Delsarte–Yudin bounds for 108 axes on ℝP³ with the image-screened repulsion 1/r − 1/√(r² + 0.25)

N = 108 undirected axes in ℝ⁴ act as classical particles. Two at an angle θ have the distance r = sin θ. (As unit quaternions they are orientations of a rigid body, and θ is half the rotation angle.) The energy E sums 1/r − 1/√(r² + 0.25) over all 5778 pairs, and E₀ is its minimum.

Bounds are rounded outwards (lower ones down, upper ones up). Gaps come from the printed bounds, and shares of the gap are rounded so that they add up.

Write 1/r − 1/√(r² + 0.25) as f(t), with t = cos²θ. The zonal polynomials of ℝP³ are P₁ = (4t − 1)/3, P₂ = (16t² − 12t + 1)/5, P₃ = (64t³ − 80t² + 24t − 1)/7, P₄ = (256t⁴ − 448t³ + 240t² − 40t + 1)/9, P₅ = (1024t⁵ − 2304t⁴ + 1792t³ − 560t² + 60t − 1)/11, P₆ = (4096t⁶ − 11264t⁵ + 11520t⁴ − 5376t³ + 1120t² − 84t + 1)/13, … By the addition theorem, each structure factor S_k = 1 + (1/54) Σ_pairs P_k(t) is a sum of squares. For h = Σ c_k P_k,
E = 5832 c₀ − 54 h(1) + Σ_pairs (f − h) + 54 Σ_(k≥1) c_k S_k,
so E₀ ≥ 5832 c₀ − 54 h(1) if h ≤ f and c₁, c₂, … ≥ 0.

Where should h touch f? The uniform moments are ⟨t^j⟩ = 1/4, 1/8, 5/64, 7/128, 21/512, 33/1024, 429/16384, … If S₁ to S_m vanished, a particle's 107 partners would have Σ t^j = 108⟨t^j⟩ − 1 = 26, 25/2, 119/16, 157/32, 439/128, 635/256, 7487/4096, … up to j = m. Rule m, the Gauss or Radau quadrature for these sums, puts w partners at each root t of a polynomial. As f's derivatives are nonnegative, its Hermite interpolant there is an h ≤ f. Each has c_k ≥ 0, and proves E₀ ≥ 54 Σ w f. The last column is the rule's own 1 + Σ w P_(m+1)(t), which no real configuration can make negative. All entries are calculated from the unrounded t and w.
m | polynomial | t (w) | f(t) | lower bound | S_(m+1)
1 | 107t − 26 | 0.243 (107) | 0.1528 | 883 | −20
2 | t(52t − 25) | 0 (52.92), 0.481 (54.08) | 0.1056, 0.2476 | 1024 | −13
3 | 392t² − 279t + 22 | 0.090 (76.24), 0.621 (30.76) | 0.1199, 0.3640 | 1098.0 | −8.9
4 | t(352t² − 328t + 57) | 0 (34.58), 0.231 (52.69), 0.701 (19.73) | 0.1056, 0.1497, 0.4787 | 1133.0 | −5.8
5 | 1168t³ − 1320t² + 354t − 13 | 0.044 (55.22), 0.345 (37.32), 0.742 (14.46) | 0.1121, 0.1844, 0.5652 | 1147.11 | −2.7
6 | t(208t³ − 264t² + 90t − 7) | 0 (23.14), 0.110 (41.94), 0.403 (29.25), 0.755 (12.67) | 0.1056, 0.1235, 0.2078, 0.6001 | 1150.40 | 1.7
At m = 7, 512t⁴ − 560t³ + 120t² + 10t − 1 has a root outside (0, 1). Rule 6 has S₈ = 7.0, S₉ = −4.8, S₁₀ = 1.8, S₁₁ = 0.82, S₁₂ = 1.2.

For an explicit h of degree 5, round the nodes to 0.05, 0.05, 0.35, 0.35, 0.75, 0.75 (doubled where h is tangent). Calculated unrounded and shown to 6 decimals, f's divided differences are
order 0: 0.113107, 0.113107, 0.186255, 0.186255, 0.585786, 0.585786
order 1: 0.159626, 0.243825, 0.368506, 0.998829, 2.585786
order 2: 0.280663, 0.415606, 1.575807, 3.967393
order 3: 0.449811, 1.65743, 5.978966
order 4: 1.72517, 6.173623
order 5: 6.354933
h = 0.113107 + 0.159626(t − 0.05) + 0.280663(t − 0.05)² + 0.449811(t − 0.05)²(t − 0.35) + 1.72517(t − 0.05)²(t − 0.35)² + 6.354933(t − 0.05)²(t − 0.35)²(t − 0.75)
= 0.104503 + 0.192948t − 0.603722t² + 4.121846t³ − 8.124976t⁴ + 6.354933t⁵
= 0.215611 + 0.553631 P₁ + 0.57486 P₂ + 0.416123 P₃ + 0.217041 P₄ + 0.068266 P₅.
Here f − h = (t − 0.05)²(t − 0.35)²(t − 0.75)² f⁽⁶⁾(ξ)/720 ≥ 0, h(1) = 2.045532 and E₀ ≥ 1146.9.

Rule 6 violates S₉ ≥ 0. Linear programs go further, with h ≤ f proved in interval arithmetic.
degree | k > 6 held at S_k ≈ 0 | nearest shells t (w) with w ≥ 0.01, uncertified | lower bound | next S_k ≤ −0.002 (k ≤ 22) | seconds
9 | 9 | 0.148 (32.96), 0.418 (26.72), 0.757 (12.4) | 1150.70 | S₁₀ = −3.4 | 0.08
10 | 9, 10 | 0.228 (21.38), 0.441 (21.94), 0.759 (12.08) | 1150.99 | S₁₁ = −1.8 | 0.09
11 | 9, 10, 11 | 0.29 (19.04), 0.463 (17.3), 0.761 (11.88) | 1151.12 | S₁₄ = −1.8 | 0.1
14 | 9, 10, 11, 14 | 0.299 (18.66), 0.466 (16.6), 0.761 (11.87) | 1151.13 | S₁₇ = −1.5 | 0.1
22 | 9, 10, 11, 14, 17, 18 | 0.302 (18.36), 0.467 (16.37), 0.761 (11.86) | 1151.13 | – | 0.1

The best of 1000 numerical descents has, numerically, 57 kinds of site, with t from 0 to 0.808. Its verified energy gives 1151.13 ≤ E₀ ≤ 1152.32. Random positions average 1376.7, so the correlation energy (the amount that the upper bound saves) is 224.4. Relative to the correlation energy, the gap is 120% at degree 1, 57% at 2, 24% at 3, 8.6% at 4, 2.3% at 5, 0.86% at 6, 0.72% at 9, 0.59% at 10, 0.53% at 11, 0.53% at 14 and 0.53% at 22.

Of the remaining gap of 1.19, Σ (f − h) supplies 56.4% (all shares are uncertified, and from unrounded values). Here the trial's pairs are assigned to the relaxed optimum's nearest shell in t:
r | partners, relaxed | partners, trial | share of gap
0.489 | 11.9 | 12.46 | 50.8%
0.730 | 16.4 | 14.81 | 5.0%
0.835 | 18.4 | 19.31 | 0.5%
0.935 | 20.9 | 17.56 | 0.1%
0.967 | 13.4 | 16.3 | under 0.1%
0.993 | 19.8 | 17.04 | under 0.1%
1.000 | 6.32 | 9.52 | under 0.1%
The S_k supply 43.6%, with 9.1% from those that the next table leaves out. Forbidding P_k at degree 22 adds the last column to the relative gap. A 0 means zero within the solvers' tolerance.
k | c_k | relaxed S_k | trial S_k | share of gap | loss
1 | 0.574 | 0 | 0.00011 | 0.3% | 215%
2 | 0.615 | 0 | 0.00016 | 0.4% | 104%
4 | 0.278 | 0 | 0.0020 | 2.6% | 21%
5 | 0.121 | 0 | 0.0078 | 4.4% | 7.6%
6 | 0.0313 | 0 | 0.096 | 13.8% | 1.2%
7 | 0 | 2.9 | 3.2 | 0% | 0
8 | 0 | 3.0 | 1.9 | 0% | 0
9 | 0.00532 | 0 | 0.30 | 7.3% | 0.26%
10 | 0.00520 | 0 | 0.24 | 5.7% | 0.18%

No slack term can exceed the gap, so a ground state has every r ≥ 0.2 (by interval bounds on the last f − h; the trial's least is 0.438) and S₁ ≤ 1.19/(54c₁) ≤ 0.039.